Quantum Max Cut on a 4-regular graph with 7 vertices and 14 edges

On 7 qubits, hᵢⱼ = (1 − SWAPᵢⱼ)/2 projects on a singlet. Bound the top eigenvalue λ of Σ hᵢⱼ over the 14 edges 1–2, 1–3, 1–4, 1–6, 2–3, 2–5, 2–7, 3–4, 3–6, 4–5, 4–7, 5–6, 5–7, 6–7.

Bounds are rounded outwards (lower ones down, upper ones up). Percentages come from the printed bounds, and the share of λ that the cut achieves is rounded down.

Any state's score bounds λ from below. A maximum cut, {1,3,5,7} | {2,4,6}, misses 1–3, 5–7, and scores 12/2 as a product state. Singlets on the matching 1–6, 2–7, 4–5 leave 1/4 on the other edges, and score 3 + 11/4 = 5.75.

From above, a star of d edges has Σh ≤ (d+1)/2, so the positive parts of 2⟨h⟩ − 1 form a fractional matching. Its dual, yᵢ + yⱼ ≥ 1 with y = 1/2 on every vertex, gives λ ≤ (14 + 3.5)/2 = 8.75.

Squares of Hermitian operators are nonnegative, and expand by h² = h and {hᵢⱼ, hᵢₖ} = (hᵢⱼ + hᵢₖ − hⱼₖ)/2. Images are under the 48 symmetries generated by (5 7), (4 6), (2 4), (1 3) and (1 5)(3 7).
  (9 − 4(h₁₂ + h₁₄ + h₁₆) − 6h₁₃)² = 81 − 28(h₁₂ + h₁₄ + h₁₆) − 36h₁₃ − 12(h₂₃ + h₃₄ + h₃₆) − 8(h₂₄ + h₂₆ + h₄₆), weight 2, 4 images
  (7 − 3(h₁₂ + h₂₃ + h₂₅ + h₂₇))² = 49 − 19.5(h₁₂ + h₂₃ + h₂₅ + h₂₇) − 4.5(h₁₃ + h₁₅ + h₁₇ + h₃₅ + h₃₇ + h₅₇), weight 10, 3 images
The weighted sum is ≥ 0, with constant 4×2×81 + 3×10×49 = 2118. Dropping non-edges, each coefficient of −h should reach 275:
  12 edges like 1–2: 2×28 + 2×12 + 10×19.5 = 275
  1–3, 5–7: 2×2×36 + 3×10×4.5 = 279
So λ ≤ 2118/275 < 7.7019.

Diagonalization certifies 7.49999 ≤ λ ≤ 7.50001. Measured from the lower end, the stars are 17% off and these squares 2.7%. At level k of a hierarchy, a semidefinite program finds the best sum of squares of degree-k polynomials in Paulis or swaps:
  Pauli level 1 (4 moments): λ ≤ 11.0001, 47% off
  swap level 1 (13 moments): λ ≤ 7.5019, 0.025% off
  Pauli level 2 (13 moments): λ ≤ 7.50045, 0.0061% off
  swap level 2 (20 moments, 0.1 s): λ ≤ 7.50001, <0.001% off

Total spin 7/2 scores 0. For each lower total spin S, the top eigenvalue, and its bound from swap level 1 with ⟨hS²⟩ = S(S+1)⟨h⟩ imposed:
  S = 5/2, irrep [6,1], dimension 7 − 1 = 6: 3.5; bound 3.501
  S = 3/2, irrep [5,2], dimension 21 − 7 = 14: 6; bound 6.001
  S = 1/2, irrep [4,3], dimension 35 − 21 = 14: 7.5; bound 7.501
Only S = 1/2 has a bound reaching λ.

By the printed squares alone, the cut achieves 6/7.7019 ≥ 77.9% of λ.